Raising a lower bound a few operators at a time: 6 electrons in 5 orbitals of methyl isocyanate

Methyl isocyanate (C₂H₃NO, SMILES CN=C=O, with its heavy atoms numbered from the left). Its heavy atoms lie in the xy plane. Bond lengths in Å: N–C3 1.19; C3–O 1.16. We keep 6 electrons in 5 localized RHF/6-31G* orbitals, and freeze the other 24. Filled in the mean field: 1 = σ(C3–O), 2 = π(C3–O), 3 = πz(C3–O). Empty: 4 = π*(N–C3–O), 5 = σ*(C3–O).

Let a_p and b_p remove an up and a down electron from orbital p, and E_pq = a_p†a_q + b_p†b_q. Then H = Σ h_pq E_pq + ½ Σ (pq|rs) (E_pq E_rs − δ_qr E_ps) is defined by these rounded integrals, with h_pq = h_qp and (pq|rs) = (qp|rs) = (rs|pq). Any others are set to zero. That can drop small repulsion integrals, apart from their mean field, which we add to h. With that and the rounding, this H is only a model of the active space. Energies are in millihartree.
h11 = −4793, h22 = −3698, h33 = −3711, h44 = −2402, h55 = −2928, h12 = 14, h14 = 40, h15 = 532, h24 = −431, h25 = 32, h45 = −15
(11|11) = 923, (11|22) = 675, (11|33) = 677, (11|44) = 538, (11|55) = 793, (22|22) = 668, (22|33) = 614, (22|44) = 468, (22|55) = 623, (33|33) = 682, (33|44) = 440, (33|55) = 625, (44|44) = 543, (44|55) = 532, (55|55) = 741
(12|12) = 89, (13|13) = 88, (14|14) = 27, (15|15) = 173, (23|23) = 30, (24|24) = 105, (25|25) = 38, (34|34) = 10, (35|35) = 37, (45|45) = 46
(11|12) = −2, (11|14) = −8, (11|15) = −96, (11|24) = 53, (11|25) = −2, (11|45) = 11, (22|12) = −5, (22|14) = −10, (22|15) = −116, (22|24) = 118, (22|25) = −8, (22|45) = 4, (33|12) = −3, (33|14) = −9, (33|15) = −123, (33|24) = 106, (33|25) = −8, (33|45) = 7, (44|12) = −9, (44|14) = 7, (44|15) = 27, (44|24) = −32, (44|45) = 10, (55|12) = 7, (55|14) = −8, (55|15) = −75, (55|24) = 45, (55|25) = −2
(12|14) = −3, (12|15) = 4, (12|24) = −5, (12|25) = −19, (12|45) = −51, (13|35) = −23, (14|15) = 8, (14|24) = −9, (14|25) = −26, (14|45) = 17, (15|24) = −102, (15|25) = 11, (15|45) = −5, (23|34) = 10, (24|25) = −7, (24|45) = 2, (25|45) = −2, (34|35) = 2

E₀ is the lowest energy of this finite-basis H for 6 electrons with total spin 0. ⟨H⟩ is linear in the moments γ_pq = ⟨E_pq⟩ and Γ(pq|rs) = ⟨E_pq E_rs⟩ − δ_qr γ_ps, the spin-free one- and two-electron reduced density matrices (RDMs). As H is real, we can take the state to be real, with γ_pq = γ_qp and Γ(pq|rs) = Γ(rs|pq) = Γ(qp|sr). Minimizing ⟨H⟩ over all values of the moments that meet a chosen set of necessary conditions is a semidefinite program, and gives a lower bound (the variational 2-RDM method, or bootstrap).

Our operators are the excitations E_pq, the triplet excitations M_pq = √6 b_p†a_q, the singlet pairs S_pq = b_q a_p + b_p a_q, the triplet pairs T_pq = √6 a_q a_p, the hole pairs S† and T†, and c_p = √2 a_p and c†. The square roots only clear fractions. Averaging a state over all directions of its spin leaves γ and Γ unchanged, so we always do so, for trial states too. Then γ and Γ determine the averages of our operators' products. Normal ordering gives
⟨E_pq†E_rs⟩ = δ_pr γ_qs + Γ(qp|rs)
⟨M_pq†M_rs⟩ = 3δ_pr γ_qs − Γ(qp|rs) − 2Γ(qs|rp)
⟨S_pq†S_rs⟩ = Γ(pr|qs) + Γ(ps|qr)
For holes, add 2δ_pq w_rs + 2δ_rs w_pq − δ_ps w_rq − δ_rq w_ps to each Γ(pq|rs), where w = δ − γ.

The N-representability conditions that we impose are:
- Sum rules, two for the number of electrons and one for the total spin: Σ γ_pp = 6, Σ_r Γ(pq|rr) = 5γ_pq and Σ_r Γ(pr|rq) = −γ_pq.
- Box bounds: 0 ≤ γ_pp ≤ 2, 0 ≤ Γ(pp|qq) ≤ 4, and any other γ is within ±1 and Γ within ±2.
- ⟨A†A⟩ ≥ 0 for each single operator A above.
- The square O†O has ⟨O†O⟩ ≥ 0 for every real combination O of the operators in a chosen basis, so that their moment matrix ⟨A†B⟩ is positive semidefinite. It has a block for each type of operator, and the constant 1 counts as type E. Complete blocks give the P (S, T), Q (S†, T†) and G (E, M) conditions.

This H is small enough to diagonalize, so we do that first. To make a trial state, we take the main kets of the exact lowest state, and optimize and round their amplitudes. This trial state, which we don't normalize, gives an upper bound. In its kets, pq creates the singlet pair a_p†b_q† + a_q†b_p†, and pp creates a_p†b_p†.
ψ = 500|11 22 33⟩ − 38|11 33 44⟩ − 24|22 33 55⟩ − 13|11 24 33⟩ + 13|15 24 33⟩ − 9|11 33 55⟩ − 8|11 22 55⟩ − 7|12 33 45⟩ + 4|15 33 44⟩ − 4|22 33 44⟩ − 3|11 22 44⟩ + 3|11 33 45⟩ + 3|33 44 55⟩ − 2|12 33 44⟩ + 2|12 33 55⟩
Its energy is U ≈ −14712.170, and its correlation energy, counted from its first ket, is 31. The orbitals hold 1.99, 1.98, 2.00, 0.02 and 0.01 electrons. By the gap we mean U minus the lower bound, and by a gain or loss a rise or fall of the lower bound. We also solve with complete blocks beforehand, and use that bound and E₀ to judge our progress and decide when to stop.

We start with these operators in the basis:
Complete blocks: T, T†
The bound is then −20271.

At each step we look for single operators or small groups that would rule out the current minimizer, and shortlist them, mainly by cheap estimates that use ψ. We try each candidate by solving again, and keep the one that raises the bound most per operator. Those that we show or work through are picked afterwards: the winner, and a sample that favours large gains and violations. Choices are made before rounding, and ties or very near ties are broken arbitrarily. Gains, losses and computed bounds follow from the rounded gaps, so a very small gain or loss shows as zero. Moments, matrix entries, weights and other diagnostics are each rounded from unrounded values, so they can disagree in the last digits, or show as zero when small. Numbers are computed in floating point unless they are called proved. Proved bounds are rounded outwards, and the windows between them come from the printed numbers, as do percentages. By the minimizer we mean the optimal moments, taken near their analytic centre if they aren't unique.

In tables, O combines the new operators, and perhaps some already in the basis, so that its square has a negative average at the minimizer.

Steps 1 to 5, showing only what we keep:
step | gap | add | O | ⟨O†O⟩ | in ψ | gain
1 | 5559 | M15, M24 | M15 + M24 | −12 | <0.1 | 612
2 | 4947 | M44 | M15 − M44 | −12 | <0.1 | 888
3 | 4059 | M51 | M15 − 0.6 M51 | −5.0 | 1.8 | 691
4 | 3368 | M55 | M15 − M55 | −11 | <0.1 | 514
5 | 2854 | M11 | M11 − M15 | −12 | <0.1 | 409

The dual solution is a certificate: it writes ⟨H⟩ as the bound plus nonnegative terms, such as weighted squares. A term's slack is its value in ψ, so the slacks add up to the gap and show where the bound, or ψ, falls short. In a tight certificate, an operator's square can therefore have a large weight only if the operator nearly annihilates ψ. A certificate's split into squares isn't unique, so squares that we quote in different places can come from different splits.

Step 6. The gap is 2445. We try 22 candidates, and show 9.
Terms with most slack, taking at most one from each block: 105(2 + Γ(24|24)) has 194; 89(2 + Γ(12|12)) has 178; 88(2 + Γ(13|13)) has 176.
The off-diagonal moments that lower the minimizer's energy most, relative to ψ, are Γ(22|24) = −2 (−0.05 in ψ; coefficient 236 in ⟨H⟩, counting every term with this moment), Γ(15|33) = 1.81 (−0.01 in ψ; coefficient −246 in ⟨H⟩), Γ(15|24) = 1.44 (0.13 in ψ; coefficient −204 in ⟨H⟩) and Γ(12|54) = 2 (0.00 in ψ; coefficient −102 in ⟨H⟩).
add | O | ⟨O†O⟩ | in ψ | gain
E12, E21 | E12 + E21 | −3.9 | 0.04 | 176
M12 | M12 − 0.7 M15 + 0.7 M44 | −17 | <0.1 | 199
M12, M25, M41 | M11 − M12 − 0.9 M25 − 0.7 M41 | −51 | 2.7 | 728
M14 | M14 − 0.7 M11 − 0.7 M44 | −17 | <0.1 | 214
M14, M25 | M11 − M14 − M25 | −36 | <0.1 | 770
M25 | M25 − 0.7 M11 − 0.7 M44 | −17 | <0.1 | 247
M45 | M45 − 0.7 M11 − 0.7 M44 | −17 | <0.1 | 123
S15†, S24† | S15† − S24† | −8.0 | 0.01 | 308
S15†, S24†, S33† | S15† − S24† − S33† | −24 | <0.1 | 440
We keep M14 and M25. Since M25 takes an electron from the nearly empty σ*(C3–O), it nearly annihilates ψ, and its square averages to only 0.012 there. The new certificate has M25 in the square of M25 + 0.84 M14 − 0.23 M15 + 0.13 M24 + …, with weight 31, and its cross terms with M25 supply all of the coefficient −102 of Γ(12|54) in ⟨H⟩.

Step 7. The gap is 1675. We try 22 candidates, and show 9.
Slack in each block or other part of the certificate, leaving out any that rounds to zero: box bounds 1481, single operators 8, M 108, T 4, T† 74.
Off the diagonal, the energy is lowered most by Γ(22|24) = −2 (−0.05 in ψ; coefficient 236 in ⟨H⟩), Γ(15|33) = 1.81 (−0.01 in ψ; coefficient −246 in ⟨H⟩) and Γ(15|24) = 1.46 (0.13 in ψ; coefficient −204 in ⟨H⟩).
The minimizer has Γ(12|12) = −2 (0.00 in ψ; coefficient 89 in ⟨H⟩), γ11 = 1.89, γ22 = 1.81 and Γ(12|21) = −1.81. For O = E12 + E21,
⟨O†O⟩ = [γ22 + Γ(12|21)] + [γ11 + Γ(12|21)] + 2Γ(12|12) = 0.00 + 0.08 − 4.00 = −3.92, against 0.04 in ψ.
Adding E12 and E21 would constrain Γ(12|12), whose box-bound term has slack 178. They gain 177.
Other candidates:
add | O | ⟨O†O⟩ | in ψ | gain
E13, E35 | E13 − E35 | −3.9 | 0.01 | 92
M12 | M12 + 0.7 M24 + 0.7 M25 | −17 | <0.1 | 123
M12, M21, M52 | M12 − M21 + M25 − 0.8 M52 | −59 | 3.7 | 597
M21 | M14 + M21 | −12 | 0.1 | 96
M42 | M14 + M42 + 0.9 M25 | −17 | 5.8 | 282
M45 | M14 − M45 | −12 | <0.1 | 137
S22, S44, S55 | S44 + S55 + 0.8 S22 | −18 | 2.0 | 320
S11†, S22†, S33† | S11† + S22† + S33† | −24 | 0.1 | 412
We keep M42, which moves an electron from π(C3–O) to π*(N–C3–O) and flips its spin.

Step 8. The gap is 1393. We try 22 candidates, and show 12.
Terms with most slack: 89(2 + Γ(12|12)) has 178; 88(2 + Γ(13|13)) has 176; 46(2 + Γ(45|45)) has 92.
(a) The minimizer has Γ(12|14) = 2 (0.00 in ψ; coefficient −6 in ⟨H⟩), γ11 = 1.86, γ44 = 0.21, Γ(11|22) = 3.66, Γ(11|44) = 0.28, Γ(12|21) = −1.82 and Γ(14|41) = 0.04. For O = M14 + M21,
⟨O†O⟩ = [3γ44 − 2Γ(11|44) − Γ(14|41)] + [3γ11 − 2Γ(11|22) − Γ(12|21)] − 6Γ(12|14) = 0.03 + 0.08 − 12.00 = −11.89, against 0.1 in ψ.
Adding M21 would constrain Γ(12|42), Γ(12|24), Γ(12|15), Γ(12|14) and 2 more, whose box-bound terms have slack 20 + 17 + 16 + 12 + 11 = 76. It gains 118.
(b) The minimizer has Γ(12|12) = −2 (0.00 in ψ; coefficient 89 in ⟨H⟩) and γ22 = 1.83. For O = E12 + E21,
⟨O†O⟩ = [γ22 + Γ(12|21)] + [γ11 + Γ(12|21)] + 2Γ(12|12) = 0.01 + 0.04 − 4.00 = −3.95, against 0.04 in ψ.
Adding E12 and E21 would constrain Γ(12|12), whose box-bound term has slack 178. They gain 175.
(c) The minimizer has Γ(25|25) = −2 (−0.04 in ψ; coefficient 38 in ⟨H⟩), γ55 = 0.14, Γ(22|55) = 0.03 and Γ(25|52) = 0.00. For O = M25 − 0.7 M52,
⟨O†O⟩ = [3γ55 − 2Γ(22|55) − Γ(25|52)] + 0.49[3γ22 − 2Γ(22|55) − Γ(25|52)] + 4.2Γ(25|25) = 0.36 + 2.66 − 8.40 = −5.38, against 2.8 in ψ.
Adding M52 would constrain Γ(25|25), whose box-bound term has slack 75. It gains 160.
Gains from other candidates: E13 and E31 → 168; M12 → 153; M22 → 80; M41 → 140; M45 → 137; S44 and S55 → 88; S11†, S22† and S33† → 412; S11† and S33† → 176; S15†, S22† and S33† → 227.
We keep M52, which moves an electron from π(C3–O) to σ*(C3–O) and flips its spin.

Step 9. The gap is 1233. We try 22 candidates, and show 7.
Off the diagonal, the energy is lowered most by Γ(15|33) = 1.95 (−0.01 in ψ; coefficient −246 in ⟨H⟩), Γ(22|24) = −2 (−0.05 in ψ; coefficient 236 in ⟨H⟩) and Γ(12|12) = −2 (0.00 in ψ; coefficient 89 in ⟨H⟩).
The minimizer has Γ(12|12) = −2 (0.00 in ψ; coefficient 89 in ⟨H⟩), γ11 = 1.94, γ22 = 1.93, Γ(11|11) = 1.93 and Γ(22|22) = 1.92. For O = S11† + S22†,
⟨O†O⟩ = [4 − 4γ11 + 2Γ(11|11)] + [4 − 4γ22 + 2Γ(22|22)] + 4Γ(12|12) = 0.10 + 0.12 − 8.00 = −7.78, against 0.05 in ψ.
Adding S11† and S22† would constrain Γ(12|12), whose box-bound term has slack 178. They gain 172.
Other candidates:
add | O | ⟨O†O⟩ | in ψ | gain
E13, E31, E35 | E13 + E31 − E35 | −12 | <0.1 | 308
M12 | M11 − M12 | −12 | <0.1 | 183
M21 | M11 − M21 | −12 | 0.1 | 188
M45 | M45 + M55 | −12 | <0.1 | 144
S11†, S22†, S33† | S11† + S22† + S33† | −24 | 0.1 | 408
S11†, S33†, S44† | S11† + S33† + 0.7 S44† | −17 | 1.9 | 241
We keep M21, which moves an electron from σ(C3–O) to π(C3–O) and flips its spin. Since M21 puts an electron into the nearly full π(C3–O), it nearly annihilates ψ, and its square averages to only 0.045 there. The new certificate has M21 in the square of M21 − 0.42 M55 + 0.19 M44 + 0.15 M52 + …, with weight 42, and its cross terms with M21 supply all of the coefficient −38 of Γ(12|52) in ⟨H⟩.

Step 10. The gap is 1045. We try 22 candidates, and show 8.
Slack by part: box bounds 953, single operators 5, M 74, T 1, T† 12.
Terms with most slack: 89(2 + Γ(12|12)) has 178; 88(2 + Γ(13|13)) has 176; 46(2 + Γ(45|45)) has 92.
The minimizer has Γ(45|55) = 2 (0.00 in ψ; coefficient 0 in ⟨H⟩), γ44 = 0.13, γ45 = 0.00, γ55 = 0.06, Γ(44|55) = 0.12, Γ(45|54) = −0.06 and Γ(55|55) = 0.06. For O = M54 + M55,
⟨O†O⟩ = [3γ44 − 2Γ(44|55) − Γ(45|54)] + [3γ55 − 3Γ(55|55)] + 2[3γ45 − 3Γ(45|55)] = 0.21 + 0.00 − 12.00 = −11.79, against 0.1 in ψ.
Adding M54 would constrain Γ(45|55), Γ(15|45), Γ(24|54), Γ(25|45) and Γ(44|45), whose box-bound terms have slack 36 + 20 + 8 + 8 + 4 = 76. It gains 95.
Other candidates:
add | O | ⟨O†O⟩ | in ψ | gain
E12, E21 | E12 + E21 | −3.9 | 0.04 | 173
E13, E31 | E13 + E31 | −3.9 | 0.01 | 174
E13, E31, E35 | E13 + 0.7 E31 − 0.7 E35 | −5.5 | 0.01 | 266
M12 | M12 − M21 | −12 | 0.1 | 185
M33 | M21 − M33 | −12 | <0.1 | 20
M45 | M45 + M55 | −12 | <0.1 | 152
S11†, S22†, S33† | S11† + S22† + S33† | −24 | 0.1 | 407
We keep M12, which moves an electron from π(C3–O) to σ(C3–O) and flips its spin.

Step 11. The gap is 860. We try 22 candidates, and show 8.
Off the diagonal, the energy is lowered most by Γ(22|24) = −2 (−0.05 in ψ; coefficient 236 in ⟨H⟩), Γ(13|13) = −2 (0.00 in ψ; coefficient 88 in ⟨H⟩) and Γ(15|24) = 0.59 (0.13 in ψ; coefficient −204 in ⟨H⟩).
The minimizer has Γ(23|43) = −2 (0.00 in ψ; coefficient 20 in ⟨H⟩). For A = M23 and B = M34,
⟨A†A⟩ = 3γ33 − 2Γ(22|33) − Γ(23|32) = 0.23
⟨A†B⟩ = −3Γ(23|43) = 6, ⟨B†B⟩ = 3γ44 − 2Γ(33|44) − Γ(34|43) = 0
So O = A − B has ⟨O†O⟩ = −12, against 0.1 in ψ.
Adding M23 and M34 would constrain Γ(23|43), whose box-bound term has slack 40. They gain 40, though neither helps alone.
Other candidates:
add | O | ⟨O†O⟩ | in ψ | gain
M22 | M12 + M22 | −12 | <0.1 | 28
M33 | M12 − M33 | −12 | <0.1 | 28
M41 | M14 − 0.6 M41 | −5.0 | 2.1 | 72
M45 | M45 + M55 | −12 | <0.1 | 158
M54 | M54 + M55 | −12 | 0.1 | 90
S44, S55 | S44 + S55 | −7.7 | 0.05 | 89
S11†, S33† | S11† + S33† | −7.9 | 0.02 | 176
We keep M45, which moves an electron from σ*(C3–O) to π*(N–C3–O) and flips its spin. The new certificate has M45 in the square of M45 + 0.26 M12 + 0.25 M21 − 0.03 M14 + …, with weight 199, and its cross terms with M45 supply all of the coefficient 34 of Γ(14|54) in ⟨H⟩.

Step 12. The gap is 702. We try 22 candidates, and show 10.
Slack by part: box bounds 630, single operators 4, M 57, T 1, T† 10.
Terms with most slack: 88(2 + Γ(13|13)) has 176; 46(2 + Γ(45|45)) has 92.
The minimizer has Γ(13|32) = −1.99 (0.00 in ψ; coefficient 0 in ⟨H⟩), Γ(12|33) = −1.99 (0.00 in ψ; coefficient −6 in ⟨H⟩), γ22 = 1.94, γ33 = 1.96, Γ(11|22) = 3.84, Γ(12|21) = −1.94 and Γ(33|33) = 1.93. For O = M12 − M33,
⟨O†O⟩ = [3γ22 − 2Γ(11|22) − Γ(12|21)] + [3γ33 − 3Γ(33|33)] + 2[Γ(12|33) + 2Γ(13|32)] = 0.08 + 0.09 − 11.94 = −11.77, against less than 0.1 in ψ.
Adding M33 gains 26.
Other candidates:
add | O | ⟨O†O⟩ | in ψ | gain
E13, E31 | E13 + E31 | −3.9 | 0.01 | 172
E13, E31, E35 | E13 + 0.7 E31 − 0.7 E35 | −5.6 | 0.01 | 266
M13, M31 | M13 − M31 | −12 | <0.1 | 175
M22 | M12 + M22 | −12 | <0.1 | 26
M41 | M14 − 0.6 M41 | −5.0 | 2.1 | 64
M54 | M45 − M54 | −12 | 0.1 | 98
S44, S55 | S44 + S55 | −7.8 | 0.05 | 90
S11†, S33† | S11† + S33† | −7.9 | 0.02 | 176
S11†, S33†, S44† | S11† + S33† + 0.7 S44† | −17 | 1.9 | 242
We keep M54, which moves an electron from π*(N–C3–O) to σ*(C3–O) and flips its spin.

Step 13. The gap is 604. We try 22 candidates, and show 9.
Off the diagonal, the energy is lowered most by Γ(22|24) = −2 (−0.05 in ψ; coefficient 236 in ⟨H⟩), Γ(13|13) = −2 (0.00 in ψ; coefficient 88 in ⟨H⟩), Γ(13|53) = 2 (0.00 in ψ; coefficient −46 in ⟨H⟩) and Γ(15|24) = 0.54 (0.13 in ψ; coefficient −204 in ⟨H⟩).
The minimizer has Γ(13|13) = −2 (0.00 in ψ; coefficient 88 in ⟨H⟩), γ11 = 1.96, γ33 = 1.98 and Γ(13|31) = −1.93. For O = E13 + E31,
⟨O†O⟩ = [γ33 + Γ(13|31)] + [γ11 + Γ(13|31)] + 2Γ(13|13) = 0.05 + 0.03 − 4.00 = −3.92, against 0.01 in ψ.
Adding E13 and E31 would constrain Γ(13|13), whose box-bound term has slack 176. They gain 172.
Other candidates:
add | O | ⟨O†O⟩ | in ψ | gain
E13, E31, E35 | E13 + 0.7 E31 − 0.7 E35 | −5.6 | 0.01 | 267
M13, M31 | M13 − M31 | −12 | <0.1 | 174
M22 | M12 + M22 | −12 | <0.1 | 20
M23, M32, M34 | M23 − M32 − M34 | −35 | 0.1 | 106
M32, M34, M43 | M32 + M34 − 0.8 M43 | −26 | 3.7 | 62
M33 | M12 − M33 | −12 | <0.1 | 20
S11, S33, S44 | S44 + 0.7 S11 + 0.7 S33 | −11 | 3.9 | 72
S11†, S33† | S11† + S33† | −7.9 | 0.02 | 175
We keep E13, E31 and E35.

Step 14. The gap is 337. We try 22 candidates, and show 7.
Slack by part: box bounds 270, single operators 3, M 46, T† 18.
The minimizer has Γ(13|32) = −1.98 (0.00 in ψ; coefficient 0 in ⟨H⟩), Γ(12|33) = −1.98 (0.00 in ψ; coefficient −6 in ⟨H⟩), γ22 = 1.95, γ33 = 1.98, Γ(11|22) = 3.88, Γ(12|21) = −1.95 and Γ(33|33) = 1.95. For O = M12 − M33,
⟨O†O⟩ = [3γ22 − 2Γ(11|22) − Γ(12|21)] + [3γ33 − 3Γ(33|33)] + 2[Γ(12|33) + 2Γ(13|32)] = 0.04 + 0.09 − 11.88 = −11.75, against less than 0.1 in ψ.
Adding M33 gains 20.
Other candidates:
add | O | ⟨O†O⟩ | in ψ | gain
E53 | E35 + 0.6 E53 | −1.7 | 0.68 | 71
M22 | M12 + M22 | −12 | <0.1 | 20
M41 | M14 − 0.6 M41 | −5.0 | 2.1 | 59
S11, S44 | S44 + 0.6 S11 | −3.3 | 1.4 | 45
S22†, S24†, S33† | S22† + S24† + S33† | −23 | <0.1 | 107
S22†, S33† | S22† + S33† | −7.9 | 0.03 | 60
We keep E53, which moves an electron from πz(C3–O) to σ*(C3–O). The new certificate has E53 in the square of E35 − 0.32 E31 − 0.09 E13 + 0.07 E53, with weight 247, and its cross terms with E53 supply all of the coefficient 37 of Γ(35|35) in ⟨H⟩.

Step 15. The gap is 266.2. We try 22 candidates, and show 11.
Terms with most slack: 30(2 + Γ(23|23)) has 60; 27(2 + Γ(14|14)) has 54; 20(2 + Γ(23|43)) has 40.
(a) The minimizer has Γ(14|14) = −2 (−0.02 in ψ; coefficient 27 in ⟨H⟩), γ11 = 1.95, γ44 = 0.07, Γ(11|44) = 0.04 and Γ(14|41) = −0.02. For O = M14 − 0.6 M41,
⟨O†O⟩ = [3γ44 − 2Γ(11|44) − Γ(14|41)] + 0.36[3γ11 − 2Γ(11|44) − Γ(14|41)] + 3.6Γ(14|14) = 0.15 + 2.08 − 7.20 = −4.97, against 2.1 in ψ.
Adding M41 would constrain Γ(14|14), whose box-bound term has slack 54. It gains 58.3.
(b) The minimizer has Γ(23|23) = −2 (0.00 in ψ; coefficient 30 in ⟨H⟩). For A = S22† and B = S33†,
⟨A†A⟩ = 4 − 4γ22 + 2Γ(22|22) = 0.09
⟨A†B⟩ = 2Γ(23|23) = −4, ⟨B†B⟩ = 4 − 4γ33 + 2Γ(33|33) = 0
So O = A + B has ⟨O†O⟩ = −7.9, against 0.03 in ψ.
Adding S22† and S33† would constrain Γ(23|23), whose box-bound term has slack 60. They gain 60.0.
(c) The minimizer has Γ(11|11) = 1.95 and Γ(44|44) = 0.05. For O = S11† + 0.6 S44†,
⟨O†O⟩ = [4 − 4γ11 + 2Γ(11|11)] + 0.36[4 − 4γ44 + 2Γ(44|44)] + 2.4Γ(14|14) = 0.10 + 1.38 − 4.80 = −3.32, against 1.4 in ψ.
Adding S11† and S44† would constrain Γ(14|14), whose box-bound term has slack 54. They gain 46.1.
Gains from other candidates: E43 → 8.0; M22 → 19.8; M23, M32 and M34 → 106.2; M23 and M34 → 40.0; M31 and M32 → 7.9; M33 → 19.8; S11, S33 and S44 → 64.5; S11 and S44 → 45.1.
We keep M41, which moves an electron from σ(C3–O) to π*(N–C3–O) and flips its spin. The new certificate has M41 in the square of M25 − 0.42 M14 + 0.38 M45 + 0.16 M41 + …, with weight 68, and its cross terms with M41 supply all of the coefficient 27 of Γ(14|14) in ⟨H⟩.

Step 16. The gap is 207.9. We try 22 candidates, and show 8.
Slack by part: box bounds 144, single operators 1, E 2, M 45, T† 16.
(a) The minimizer has Γ(23|23) = −2 (0.00 in ψ; coefficient 30 in ⟨H⟩) and Γ(23|43) = −2 (0.00 in ψ; coefficient 20 in ⟨H⟩). For A = S22†, B = S24† and C = S33†,
⟨A†A⟩ = 4 − 4γ22 + 2Γ(22|22) = 0.10
⟨A†B⟩ = −2γ24 + 2Γ(22|24) = −3.72, ⟨B†B⟩ = 2 − γ22 − γ44 + Γ(22|44) + Γ(24|42) = 0.01
⟨A†C⟩ = 2Γ(23|23) = −4, ⟨B†C⟩ = 2Γ(23|43) = −4, ⟨C†C⟩ = 4 − 4γ33 + 2Γ(33|33) = 0
So O = A + B + C has ⟨O†O⟩ = −23, against less than 0.1 in ψ.
Adding S22†, S24† and S33† would constrain Γ(23|23), Γ(23|43) and Γ(22|24), whose box-bound terms have slack 60 + 40 + 8 = 108. They gain 107.3.
(b) The minimizer has Γ(23|23) = −2 (0.00 in ψ; coefficient 30 in ⟨H⟩) and Γ(23|43) = −2 (0.00 in ψ; coefficient 20 in ⟨H⟩). For A = M23, B = M32 and C = M34,
⟨A†A⟩ = 3γ33 − 2Γ(22|33) − Γ(23|32) = 0.15
⟨A†B⟩ = −3Γ(23|23) = 6, ⟨B†B⟩ = 3γ22 − 2Γ(22|33) − Γ(23|32) = 0.04
⟨A†C⟩ = −3Γ(23|43) = 6, ⟨B†C⟩ = 3γ24 − Γ(23|34) − 2Γ(24|33) = −5.49, ⟨C†C⟩ = 3γ44 − 2Γ(33|44) − Γ(34|43) = 0
So O = A − B − C has ⟨O†O⟩ = −35, against 0.1 in ψ.
Adding M23, M32 and M34 would constrain Γ(23|23) and Γ(23|43), whose box-bound terms have slack 60 + 40 = 100. They gain 106.4, though none of them helps alone.
Gains from other candidates: E43 → 7.9; M23 and M32 → 59.2; M31 and M32 → 7.9; M33 → 17.6; S24 and S33 → 37.1; S22† and S33† → 60.0.
We keep S22†, S24† and S33†.

Step 17. The gap is 100.6. We try 22 candidates, and show 9.
Slack by part: box bounds 36, single operators 1, E 3, M 45, T† 16.
Off the diagonal, the energy is lowered most by Γ(15|24) = 0.54 (0.13 in ψ; coefficient −204 in ⟨H⟩), Γ(24|33) = −0.31 (−0.09 in ψ; coefficient 212 in ⟨H⟩) and Γ(15|15) = −0.28 (−0.10 in ψ; coefficient 173 in ⟨H⟩).
add | O | ⟨O†O⟩ | in ψ | gain
E21, E22, E33 | E21 − 0.7 E22 + 0.7 E33 | −5.5 | 0.04 | 7.9
E32 | E31 + E32 | −4.0 | <0.01 | 8.0
E34 | E34 + 0.6 E53 | −1.7 | 0.72 | 8.1
E34, E43 | E34 + E35 + E43 | −6.0 | 2.0 | 25.9
M22 | M12 + M22 | −12 | <0.1 | 10.3
M33 | M12 − M33 | −12 | <0.1 | 10.3
S33, S44 | S44 + 0.6 S33 | −3.3 | 1.4 | 17.0
S33, S45 | S45 + 0.6 S33 | −3.3 | 1.4 | 7.2
S44† | S33† + 0.6 S44† | −3.4 | 1.4 | 21.2
We keep S44†, which puts a singlet pair into π*(N–C3–O).

If a square averages to −v at the minimizer, forcing it up to zero should raise the bound by about kv²/2, where k is its stiffness. A new operator often gains more than that, since it allows other squares too. One extra solve gives the stiffness of every square: 1/k = gᵀ(∇²Φ)⁻¹g, where g is the gradient of that average with respect to the independent moments, and Φ = −μ Σ log det is the interior-point solver's barrier, summed over the blocks and scalar inequalities, at the central path's point with μ = gap/200. These estimates can be a poor guide, so we leave them out at steps where box bounds account for much of the gap, and out of a step's table, or its set of worked examples, if that has an estimate far above the gap.

Step 18. The gap is 79.4. We try 22 candidates, and show 10.
Terms with most slack: the square of M14 − 0.3 M54 − 0.25 M15 − 0.21 M12 + … with weight 249 has 15; the square of T14† − 0.52 T12† + 0.3 T25† + 0.12 T24† + … with weight 160 has 13; 4.0(2 − Γ(12|22)) has 8.
add | lowest eigenvector of the enlarged matrix | eigenvalue −v | eigenvector's square in ψ | k | kv²/2 | gain
E12, E22, E33 | 0.7 E12 − 0.5 E22 + 0.5 E33 | −2.8 | 0.01 | 7.9 | 31 | 8.0
E12, E33 | 0.9 E12 + 0.4 E33 | −0.82 | 0.60 | 31 | 10 | 7.5
E32 | 0.7 E31 + 0.7 E32 + … | −2.0 | <0.01 | 16 | 32 | 8.0
E34 | 0.8 E34 + 0.5 E53 + 0.07 E35 + … | −1.3 | 0.56 | 52 | 44 | 8.1
E43 | 0.8 E35 + 0.5 E43 + 0.04 E53 + … | −1.2 | 0.56 | 52 | 37 | 8.0
M22 | 0.7 M22 + 0.5 M12 + 0.5 M21 + … | −8.5 | 0.02 | 0.87 | 31 | 9.0
M33 | 0.7 M33 − 0.5 M12 − 0.5 M21 + … | −8.4 | 0.01 | 0.87 | 31 | 9.0
S33, S45 | 0.8 S45 + 0.5 S33 | −2.5 | 1.1 | 13 | 41 | 7.2
S12† | 0.7 S12† − 0.7 S22† − 0.05 S44† + … | −4.0 | <0.01 | 4.0 | 32 | 8.0
S45† | 0.8 S33† + 0.6 S45† + … | −3.1 | 0.76 | 11 | 53 | 8.0
We keep M22, which flips the spin in π(C3–O). The new certificate has M22 in the square of M22 + 0.46 M11 + 0.22 M44 + 0.08 M12 − 0.07 M21 + …, with weight 120, and its cross terms with M22 supply −4.0 of the coefficient −10 of Γ(12|22) in ⟨H⟩.

Step 19. The gap is 70.4. We try 22 candidates, and show 10.
Slack by part: box bounds 8, single operators 2, E 2, M 43, T† 15.
add | eigenvector | −v | in ψ | k | kv²/2 | gain
E15, E24, E42 | 0.9 E15 − 0.4 E24 − 0.3 E42 | −0.14 | 0.085 | 2700 | 26 | 36.4
E15, E42 | E15 − 0.3 E42 | −0.11 | 0.081 | 3100 | 19 | 27.3
E15, E42, E51 | E15 − 0.3 E42 + 0.1 E51 | −0.14 | 0.086 | 2300 | 23 | 40.2
E34 | 0.8 E34 + 0.5 E53 + 0.05 E35 + … | −1.2 | 0.56 | 57 | 41 | 8.0
E43 | 0.8 E35 + 0.5 E43 + 0.03 E53 + … | −1.2 | 0.56 | 59 | 42 | 8.0
M34, M53 | 0.8 M34 − 0.5 M53 | −3.7 | 1.7 | 6.5 | 44 | 7.7
M35, M43 | 0.8 M35 − 0.5 M43 | −3.8 | 1.7 | 6.5 | 47 | 7.8
S33, S45 | 0.8 S45 + 0.5 S33 | −2.4 | 1.1 | 15 | 43 | 7.2
S45† | 0.8 S33† + 0.6 S45† + … | −3.1 | 0.76 | 13 | 62 | 8.0
S55† | S33† + 0.2 S22† + 0.06 S55† + 0.03 S44† + … | −0.013 | 0.0070 | 5800 | 0.5 | 1.3
We keep E15 and E42. To see why E15 and E42 go together, note that E15|15 24 33⟩ = 2 E42|11 22 33⟩ and E15|12 33 45⟩ = −E42|11 22 33⟩. In ψ, |15 24 33⟩, |12 33 45⟩ and |11 22 33⟩ have amplitudes 13, −7 and 500, so they cancel in E15 − 0.066 E42. Its square averages to 0.0050 in ψ, against 0.013 for E15 alone. The new certificate has E42 in the square of E15 − 0.13 E42, with weight 564, and its cross terms with E42 supply −144 of the coefficient −204 of Γ(15|24) in ⟨H⟩.

Step 20. The gap is 43.1. We try 31 candidates, and show 7.
Slack by part: box bounds 8.0, E 9.4, M 24.8, S† 0.2, T† 0.7.
Terms with most slack: the square of M15 − 0.3 M22 − 0.15 M44 − 0.13 M55 + … with weight 224 has 9; 4.0(2 + Γ(34|35)) has 8.
Off the diagonal, the energy is lowered most by Γ(15|15) = −0.25 (−0.10 in ψ; coefficient 173 in ⟨H⟩), Γ(15|24) = 0.25 (0.13 in ψ; coefficient −204 in ⟨H⟩) and Γ(24|33) = −0.18 (−0.09 in ψ; coefficient 212 in ⟨H⟩).
add | eigenvector | −v | in ψ | k | kv²/2 | gain
E24, E51 | 0.7 E15 − 0.7 E24 − 0.2 E42 + 0.2 E51 | −0.10 | 0.028 | 2300 | 12 | 24.6
E34 | 0.8 E34 + 0.5 E53 + 0.07 E35 | −1.2 | 0.56 | 93 | 67 | 7.9
E51 | E15 − 0.1 E42 + 0.1 E51 | −0.031 | 0.020 | 34000 | 16 | 12.9
M34, M53 | 0.8 M34 − 0.5 M53 | −3.7 | 1.7 | 10 | 68 | 7.5
M35, M43 | 0.8 M35 − 0.5 M43 | −3.7 | 1.7 | 10 | 68 | 7.7
S33, S45 | 0.8 S45 + 0.5 S33 | −2.5 | 1.1 | 24 | 75 | 7.4
S45† | 0.8 S33† + 0.6 S45† + … | −3.1 | 0.76 | 20 | 96 | 7.9
We keep E51, which moves an electron from σ(C3–O) to σ*(C3–O).

Steps 21 to 27, showing only what we keep:
step | gap | add | O | ⟨O†O⟩ | in ψ | gain
21 | 30.2 | E24 | E24 − 0.9 E15 + 0.2 E42 − 0.2 E51 | −0.11 | 0.030 | 11.7
22 | 18.54 | E34 | E34 + 0.6 E53 | −1.7 | 0.72 | 8.01
23 | 10.53 | S11†, S55† | S33† + 0.7 S11† + 0.1 S55† | −0.049 | 0.011 | 2.89
24 | 7.64 | E44 | E15 + 0.3 E44 − 0.06 E42 + 0.06 E51 | −0.0030 | 0.0015 | 1.07
25 | 6.57 | 1 | E24 − 0.8 E15 + 0.15 E42 − 0.1 E51 + 0.1 | −0.012 | 0.0053 | 1.09
26 | 5.48 | E14 | E14 + 0.9 E15 − 0.07 E42 + 0.06 E51 | −0.0074 | 0.0019 | 0.62
27 | 4.86 | E25 | E14 − E25 | −0.010 | 0.0005 | 1.20

With 35 operators added, the bound is −14715.83 and the gap is 3.66. We stop here to keep the program small.

To judge what completing one block would gain, we can add up kv²/2 over the negative eigenvectors that it would have at the last minimizer:
block | lowest eigenvalue | Σ kv²/2 | gain
E | −0.010 | 1.0 | 2.04
M | −0.0063 | <0.01 | 0.06
S | −0.031 | 2.4 | 1.18
S† | −0.0084 | 0.01 | 0.61
Completing every block, which gives all of P, Q and G, would leave a gap of 0.685. Adding the T1 and T2 conditions as well, ⟨O†O + OO†⟩ ≥ 0 for every cubic O, would leave 0.083.

To see which of the first 18 choices still matter, we take each out of the final basis in turn:
operators | gain when added | loss if removed now
M15, M24 | 612 | 17.31
M44 | 888 | 2.65
M51 | 691 | 4.90
M55 | 514 | 24.43
M11 | 409 | 4.43
M14, M25 | 770 | 20.91
M42 | 282 | 6.13
M52 | 160 | 2.97
M21 | 188 | 0.27
M12 | 185 | 5.76
M45 | 158 | 79.4
M54 | 98 | 77.7
E13, E31, E35 | 267 | 92.3
E53 | 71 | 8.08
M41 | 58.3 | 1.51
S22†, S24†, S33† | 107.3 | 122.7
S44† | 21.2 | 20.74
M22 | 9.0 | 8.26

Call an orbital full if it holds over 1.5 electrons in ψ, empty if under 0.5, and otherwise half-full. This is what the bound loses when a whole class of operators is taken out of the basis, leaving aside the constant and any linear operators:
block | takes electrons from | puts them into | operators | loss
E | full | full | 2 | 92.0
E | empty | full | 6 | 67.2
E | full | empty | 3 | 64.3
E | empty | empty | 1 | 2.03
M | full | full | 4 | 611
M | empty | full | 4 | 89.4
M | full | empty | 4 | 37.6
M | empty | empty | 4 | 530
S† | – | full, full | 3 | 122.7
S† | – | empty, full | 1 | 40.0
S† | – | empty, empty | 2 | 22.48
T | full, full | – | 3 | 0.00
T | empty, full | – | 6 | 0.00
T | empty, empty | – | 1 | 0.00
T† | – | full, full | 3 | 0.57
T† | – | empty, full | 6 | 2.06
T† | – | empty, empty | 1 | 0.46

The sum-of-squares certificate for the conditions that we chose, rounded to rational numbers and verified in exact arithmetic, proves E₀ ≥ −14715.84. These are some of its main squares:
weight | operator | slack
597 | E15 − 0.43 E24 + 0.16 E44 − 0.09 E42 + … | 0.38
177 | T14† − 0.65 T25† − 0.1 T24† − 0.03 T12† + … | 0.65
160 | M22 + 0.72 M44 + 0.63 M11 + 0.57 M55 + … | 0.36
117 | M15 − 0.24 M24 − 0.22 M55 − 0.19 M44 + … | 0.47
109 | M25 − 0.35 M14 + 0.11 M21 + 0.07 M12 + … | 0.17
76 | M24 + 0.42 M44 + 0.36 M11 + 0.25 M55 + … | 0.30
The sum M22 + M44 is √6 times the spin-lowering operator of π(C3–O) and π*(N–C3–O) together, whose spins largely cancel: its square averages to 0.0050 in ψ, against 0.019 for M22 alone.

With the trial state, we have proved −14715.84 ≤ E₀ ≤ −14712.16, a window of 3.68, or 12% of ψ's correlation energy. Our earlier diagonalization gave E₀ ≈ −14712.25, so the lower bound is off by 3.59 and the upper by 0.09.